Bounds at every coupling for a Coulomb-plus-quadratic potential in three dimensions

A particle in three dimensions has H = −∇² + V with V = −2/r + gr² (ħ²/2m = 1). E₀ is its lowest energy with angular momentum ℓ = 1. Enclose E₀ for every g > 0 between two values of a single function.

Bounds are rounded outwards (lower ones down, upper ones up). Percentage gaps come from the rounded numbers as printed.

Writing ψ = rYf(r), with Y a spherical harmonic, makes f a radial function in 5 dimensions, with ∇²f = f″ + 4f′/r and weight r⁴.

With s = 1/⟨1/r⟩, the square ‖f′ + af‖² ≥ 0 at the best a puts the kinetic energy at or above 4/s², and ⟨r²⟩ ≥ s². So E₀ ≥ ε(g), the minimum of Φ(s) = gs² − 2/s + 4/s². Setting Φ′ = 0 gives
  g = 4/s⁴ − 1/s³ and ε = 8/s² − 3/s
which is the global minimum, as Φ(t) − ε = (t − s)²[4/s² + g(t² + 2st)]/t².

The state f = e^(−ar) with a = 2/s saturates the first inequality, but has ⟨r²⟩ = 15/(2a²) = 15s²/8. So ε(g) ≤ E₀ ≤ ε(15g/8), and as g → ∞ the ratio of the bounds tends to (15/8)^(1/2) ≈ 1.37. At g = 1/10, 1 and 10, Φ is least near s = 2.090, 1.284 and 0.7548, and at 15/8 times those couplings near 1.842, 1.114 and 0.6501.

At three couplings, the last bounds on E₀ and their gap as a share of the kinetic energy are
g | lower | upper | numerical (uncertified) | kinetic energy (uncertified) | gap
1/10 | 0.39 | 0.73 | 0.65 | 1.09 | 31%
1 | 2.51 | 3.76 | 3.42 | 2.96 | 42%
10 | 10.0 | 14.4 | 13.1 | 8.65 | 51%